Magnetization steps of spins 1 on a 10-site fragment of the triangular lattice

All 10 sites have spin s = 1. H = Σ J Sᵢ·Sⱼ over 13 bonds:
J = 1 on 1–2, 1–3, 2–3, 3–4, 3–5, 4–5, 5–6, 6–7, 6–8, 7–8, 8–9, 8–10, 9–10
Bound the lowest energy E(S) of each total spin. With M the total Sᶻ, which M are provably the ground state's in H − hM?

Bounds on E(S) are rounded outwards (lower ones down, upper ones up), and the largest ε is rounded up. Gaps, steps and percentages come from the printed numbers.

The polarized state has E(10) = 13×1 = 13. A magnon Σ uᵢS⁻ᵢ lowers this by ε if εuᵢ = Σⱼ J sⱼ(uᵢ − uⱼ). Here Σⱼ J sⱼ is 2 on {1,2,4,7,9,10}, 4 on {3,8} and 3 on {5,6}, which leads to ε(ε − 1)(ε − 3)³(ε − 5)(ε⁴ − 11ε³ + 37ε² − 37ε + 6) = 0. The largest ε is the top root of ε⁴ − 11ε³ + 37ε² − 37ε + 6, just under 5.2725. With each spin split into 2s spins 1/2, magnons are bosons whose hard cores and SᶻSᶻ repulsion (J > 0) only raise the energy, so E(10 − k) ≥ 13 − 5.2725k, and ε is the saturation field.

For S = 6, split H − 3M into solvable pieces, whose minima add up to a lower bound. S(A) sums the spins on the sites A, and a ⊗ b → c gives the sizes of two spins and of their sum. M′ is a piece's own M:
  S₅·S₆ − 2M′ is least at 1 ⊗ 1 → 1: −1 − 2×1 = −3
  0.5 S(1,2,3)² − 2M′ is least at spin 1: 0.5×2 − 2×1 = −1; likewise S(8,9,10)²
  0.5 S(3,4,5)² − M′ is least at spin 0: 0.5×0 − 1×0 = 0; likewise S(6,7,8)²
The pieces' fields total 2 on 1, 2, 9, 10; 2 + 1 = 3 on 3, 5, 6, 8; 1 on 4, 7. The field missing on single spins costs at most 4×1×1 + 2×2×1 = 8. Subtract the squares' s(s+1) terms, 12. The sum is −3 − 2×1 − 8 − 12 = −25, so at M = S, E(S) ≥ −25 + 3S.

A moment bound minimizes ⟨H⟩ requiring only ⟨O†O⟩ ≥ 0 for spin polynomials O of a given degree (at degree 3, scalars and vectors on connected sites), and that S² acts as S(S+1) in the moments used. From degree 2 it also uses two facts about a sector's lowest state: ⟨[H, Sᵢ·Sⱼ×Sₖ]⟩ = 0, and ⟨[O, [H, O]]⟩ ≥ 0 for O = Σ c Sᵢ·Sⱼ. At S = 6 the sizes are 17 (<0.1 s), 290 (0.1 s) and 768 (0.5 s) moments. Certified bounds on E(S), with the pieces retuned for each S:
S | multiplets | magnons ≥ | pieces ≥ | degree 1 ≥ | degree 2 ≥ | degree 3 ≥ | trial ≤
9 | 9 | 7.727 | 7.250 | −2.098 | 7.518 | 7.727 | 7.728
8 | 45 | 2.455 | 1.500 | −6.275 | 2.635 | 2.746 | 2.755
7 | 155 | −2.818 | −3.000 | −9.316 | −1.671 | −1.439 | −1.412
6 | 405 | −8.090 | −7.000 | −11.155 | −5.372 | −5.295 | −5.287
5 | 837 | −13.363 | −9.728 | −12.398 | −7.793 | −7.664 | −7.636
4 | 1398 | −18.635 | −12.000 | −13.288 | −9.323 | −9.008 | −8.842
3 | 1890 | −23.908 | −13.000 | −13.822 | −10.412 | −10.068 | −9.819
2 | 2025 | −29.180 | −14.000 | −14.001 | −11.113 | −10.872 | −10.796
1 | 1585 | −34.453 | −14.000 | −14.001 | −11.457 | −11.198 | −11.150
0 | 603 | −39.725 | −14.000 | −14.001 | −11.527 | −11.213 | −11.183

Relative to the spectrum's width, about 13 + 11.183 = 24.183, the worst gaps to the trial energies are 118% for magnons (at S = 0), 13% for pieces (at S = 2), 41% for degree 1 (at S = 9), 2.5% for degree 2 (at S = 3) and 1.0% for degree 3 (at S = 3).

M = S is lowest wherever its trial energy − hS is below the lower bound − hS′ of every other spin S′. That proves these steps below saturation:
  M = 1 between h = −11.15 + 11.213 = 0.063 and −10.872 + 11.15 = 0.278
  M = 2 between h = −10.796 + 11.198 = 0.402 and −10.068 + 10.796 = 0.728
  M = 5 between h = −7.636 + 9.008 = 1.372 and −5.295 + 7.636 = 2.341
  M = 6 between h = −5.287 + 7.664 = 2.377 and −1.439 + 5.287 = 3.848
  M = 7 between h = −1.412 + 5.295 = 3.883 and 2.746 + 1.412 = 4.158
  M = 8 between h = 2.755 + 1.439 = 4.194 and 7.727 − 2.755 = 4.972
  M = 9 between h = 7.728 − 2.746 = 4.982 and 13 − 7.728 = 5.272
The widest of these, at 3/5 of the full M, spans 28% of the saturation field. The table leaves M = 0, 3 and 4 undecided.